A bound from hypervirial identities for a linear potential on the half-line

A particle on the half-line x > 0, with ψ(0) = 0, has H = −d²/dx² + V with V = 4x (ħ²/2m = 1). E₀ is its lowest energy. Bound E₀ from below using only the relations between the moments of an eigenstate.

Bounds are rounded outwards (lower ones down, upper ones up). Gaps and percentages come from the rounded numbers as printed.

Writing ψ = xf(x) makes f a radial function in 3 dimensions, with ∇²f = f″ + 2f′/x and weight x².

In an eigenstate the commutator of H with xⁿ⁺¹ d/dx averages to zero. Eliminating f′² by the equation of motion leaves E⟨xⁿ⟩ = ⟨xⁿV + xⁿ⁺¹V′/(2n + 2)⟩ − (n(n − 1)/4)⟨xⁿ⁻²⟩. A combination of these reads E⟨w⟩ = ⟨wU⟩, and if its weight w(x) is positive then E ≥ inf U.

Here
  n = 1: E⟨x⟩ = ⟨5x²⟩
  n = 2: E⟨x²⟩ = ⟨14x³/3 − 1/2⟩
  n = 3: E⟨x³⟩ = ⟨9x⁴/2 − 3x/2⟩
The weight w = x³ − 11x²/4 + 2x = x(x − 11/8)² + 7x/64 gives wU = 9x⁴/2 − 77x³/6 + 10x² − 3x/2 + 11/8, and
  x(4x² − 11x + 8)(U − 23/6) = 18x⁴ − 200x³/3 + 493x²/6 − 110x/3 + 11/2 = 18(x² − 50x/27 + 11/20)² + 517x²/810 + 11/200 ≥ 0
so E₀ ≥ 23/6 > 3.833.

Upper bound. The mean energy of any trial state is at least E₀. The state f = e^(−a²x²/2) has ⟨xⁿ⁺²⟩/⟨xⁿ⟩ = (n + 3)/(2a²) and ⟨x⟩ = 2/(√π·a), and kinetic energy 3a²/2. So ⟨H⟩ = 3a²/2 + 8/(√π·a), which has a minimum near a = 1.15, and a = 6/5 gives E₀ ≤ 54/25 + 20/(3√π) < 5.922.

So 3.833 ≤ E₀ ≤ 5.922, a gap of 35% of the zero-point energy. Numerically (uncertified) E₀ ≈ 5.8917. On the same scale the lower bound misses it by 35%, and the upper by 0.51%.